Two bosons in a one-dimensional trap with a point barrier

Two identical bosons A of mass 1 move on a continuous line, each in a harmonic trap with ħ = ω = 1, at whose centre sits a fixed point barrier B. Pairs repel by gδ(x − x′), with g(AA) = 0.5 and g(AB) = 5. E is the lowest level of odd parity.

Bounds are rounded outwards (lower ones down, upper ones up). Gaps come from the printed numbers.

In mass-scaled coordinates this is a plane oscillator, where a pair of reduced mass μ makes a δ line of strength γ = g√μ: 0.5√(1/2) = 0.35355 for AA and 5√1 = 5.0000 for AB. Each ordering fills a wedge of angle φ, with cos²φ = (1/2) × 1/1² = 1/2 (45.00°) for AAB and φ = 90° for ABA. Free levels are 2, 4, 4, 6, 6, 6, 8, 8, …, and hard cores on all three pairs give 1 + 180°/45.00° in AAB, so 2 ≤ E ≤ 5.

In the free state with (1, 0) quanta along and across AA, √π V = 0.35355 + 2 × 5.0000 × 1/2 ≈ 5.354, so first order estimates 2 + 5.354/√π = 5.021, beyond even the hard-core value.

Weinstein weakens each line by letting it act on only n Hermite modes. With G their free resolvent, each negative eigenvalue of 1/γ + G(ε) is a level lifted above ε. Take ε = 3.02 and the mode x exp(−x²/2), which leaves 1.52 for the motion across. On one line G = Γ(−0.51)/2Γ(−0.01) = 0.0176. Between lines whose directions differ by θ, √π G = Σⱼ C(2j, j) 4⁻ʲ cos²ʲ⁻¹θ (cos²θ − 2j sin²θ)/(2j + 2 − ε):
AA and AB, θ = 45.00°: √(1/2) × [−1/1.02 − (1/4)/0.98 − (9/32)/2.98 − (25/128)/4.98 − (245/2048)/6.98 + …], so the whole series gives G = −0.5587
AB and the other AB, θ = 180° − 90.00°: G = 0 at a right angle.
On AA and the normalized sum of the AB modes (whose coupling to AA gains √2), 1/γ + G = [[2.8284 + 0.0176, −0.7901], [−0.7901, 0.2000 + 0.0176 + 0]], with eigenvalues −0.0016 and 3.07. Of one free level under 3.02, none can stay, so E ≥ 3.02. At 3.07, [[2.889, −0.773], [−0.773, 0.261]] lifts zero of one, too few.

Rayleigh–Ritz with polynomials in each wedge's polar coordinates gives upper bounds. Gaps are relative to the shift from 2, about 1.06.
n | trial functions | lower | upper | gap | time
1 | 4 | 3.02 | 3.38 | 34% | 60 ms
2 | 12 | 3.0538 | 3.0571 | 0.31% | 80 ms
4 | 40 | 3.05589 | 3.05614 | 0.024% | 80 ms
8 | 84 | 3.056106 | 3.056139 | 0.0031% | 0.13 s
16 | 180 | 3.0561337 | 3.0561388 | 0.00048% | 0.20 s
32 | 288 | 3.05613792 | 3.05613876 | 7.9×10⁻⁵% | 0.39 s
So 3.05613792 ≤ E ≤ 3.05613876. Eight modes give 2.796 without AA (whose trial ⟨V⟩ is 0.234) and 2.174 without AB (whose trial ⟨V⟩ is 0.194).

The same methods enclose the other low levels of this symmetry.
level | free | bounds (lower at n = 8) | all cores hard
second | 4 | [4.746169, 4.746174] | 1 + 360°/90.00° ≈ 5.000 in ABA
third | 4 | [4.99613, 4.99626] | 3 + 180°/45.00° ≈ 7.000 in AAB
fourth | 6 | [6.693847, 6.693865] | 3 + 360°/90.00° ≈ 7.000 in ABA
fifth | 6 | [6.882532, 6.882539] | 5 + 180°/45.00° ≈ 9.000 in AAB
sixth | 6 | [6.95077, 6.95108] | 1 + 360°/45.00° ≈ 9.000 in AAB

Scaling all couplings:
g(AA), g(AB) | lower at n = 16 | upper
0.05, 0.5 | 2.2557194 | 2.2557195
0.25, 2.5 | 2.7725862 | 2.7725884
1, 10 | 3.3770130 | 3.3770216
5, 50 | 4.3073495 | 4.3073546